Anharmonic zero-point energy of singlet ClGeBr

In dimensionless normal coordinates q ∈ ℝ³, without rotational and Coriolis terms, model singlet ClGeBr by H = Σωᵢ(pᵢ² + qᵢ²)/2 + V₃ + V₄ + 0.003Σqᵢ⁶, with pᵢ = −i∂ᵢ. In cm⁻¹, ω₁ = 381 (Ge–Cl stretch), ω₂ = 274 (Ge–Br stretch) and ω₃ = 125 (bend), and

V₃ = −17q₁³ + 6.2q₁²q₂ − 2.2q₁²q₃ − 6.4q₁q₂q₃ + 3.8q₁q₃² − 10q₂³ − 3q₂²q₃ − 2.7q₃³,
V₄ = q₁⁴ − 0.21q₁²q₂² − 1.2q₁²q₃² + 0.54q₂⁴ − 0.19q₂²q₃² + 0.17q₃⁴.

These are the leading terms, rounded, of a fit to B3LYP/def2-TZVPP gradients, and the sextic wall is added by hand. Bound the lowest eigenvalue E. All claims are about this model, not about experiment.

Bounds, including any figure marked "at least", are rounded outwards (lower ones down, upper ones up), and the threshold for t is rounded up. Widths and percentages come from the printed numbers.

The wall is needed. Without it, the potential along q = t(1, 0, 1) is 253t² − 18.1t³ − 0.03t⁴, negative beyond t = 13.7, so a wave packet moved out there has arbitrarily low energy.

The harmonic ground state has energy 390, plus ¾(1 + 0.54 + 0.17) + ¼(−0.21 − 1.2 − 0.19) = 0.8825 from V₄ and 0.016875 from the wall. So E ≤ 390.899375. At second order, V₃'s mean slopes lower this by 23.6²/762 + 11.9²/548 + 6.65²/250 = 1.166, and its three-quantum states by 0.322 (0.190 from q₁³). The result, 389.411, is no bound.

For polynomials Wᵢ(q), ‖(∂ᵢ + Wᵢ)ψ‖² ≥ 0 says that pᵢ² ≥ ∂ᵢWᵢ − Wᵢ². So E ≥ L if the potential plus Σωᵢ(∂ᵢWᵢ − Wᵢ²)/2 − L is a sum of squares. A semidefinite program finds W and a Gram matrix of size 20, which are then made exact and checked. The slack is the distance from L to the best upper bound, 389.4229, relative to the 1.48 by which the harmonic state lies above that.

terms in Wᵢ | coefficients | L | slack | time
linear | 12 | 303.2 | 5830% | 100 ms
linear, and qᵢ², qᵢ³ | 18 | 381.2 | 556% | 100 ms
any quadratic (without qᵢ³) | 30 | 384.4 | 339% | 200 ms
cubic in qᵢ and one other mode | 48 | 387.1 | 157% | 200 ms
any cubic | 60 | 389.372 | 3.4% | 200 ms

Ritz's method gives E ≤ 389.740 with up to 2 quanta (10 states), 389.4235 with up to 4 quanta (35 states) and 389.4229 with up to 6 quanta (84 states). Up to 14 quanta change none of these digits.

The last certificate's largest terms are

W₁ ≈ 0.9997q₁ − 0.0444q₁² − 0.0425 + 0.0102q₁q₂ − 0.0081q₂q₃
W₂ ≈ q₂ − 0.0364q₂² − 0.0292 − 0.0085q₁q₃ + 0.0085q₁²
W₃ ≈ 1.0002q₃ − 0.0374 − 0.0215q₃² + 0.0126q₁q₃ − 0.0077q₁q₂

To first order, −17q₁³ calls for 3·(−17)/1143 = −0.045 as the coefficient of q₁² in W₁; the optimum has −0.044. The dual program is a relaxation: it minimizes the energy over moments of q that obey just these inequalities. The next table gives the fall in L when one Wᵢ alone is kept linear, and uncertified moments for linear W / cubic W / the best Ritz state.

mode | loss | ⟨q⟩ | ⟨q²⟩ | ⟨q⁴⟩
1 (381) | 35 | 0.029 / 0.062 / 0.062 | 0.682 / 0.507 / 0.507 | 53.24 / 0.67 / 0.78
2 (274) | 20 | 0.016 / 0.043 / 0.043 | 0.597 / 0.503 / 0.503 | 27.70 / 0.72 / 0.76
3 (125) | 4.0 | 0.035 / 0.054 / 0.054 | 0.702 / 0.505 / 0.505 | 48.38 / 0.76 / 0.77

Of the first row's slack, the second row (one-mode terms) removes 90%, and the fourth (those and pairs of modes) 97%. For this model of singlet ClGeBr, 389.372 ≤ E ≤ 389.4229, a width of 0.013% of E. The harmonic value 390 is too high by at least 0.57, and the second-order one is not excluded. With the wall raised from 0.003, the same methods give [389.416, 389.459] (width 0.043) at 0.009 and [389.498, 389.582] (width 0.084) at 0.03.

Gaps and ratios use the printed bounds unless stated. Intermediate decimals and uncertified values are each rounded from full precision. The final lower bound is the row 'any cubic', and needs its whole certificate, not just the terms printed.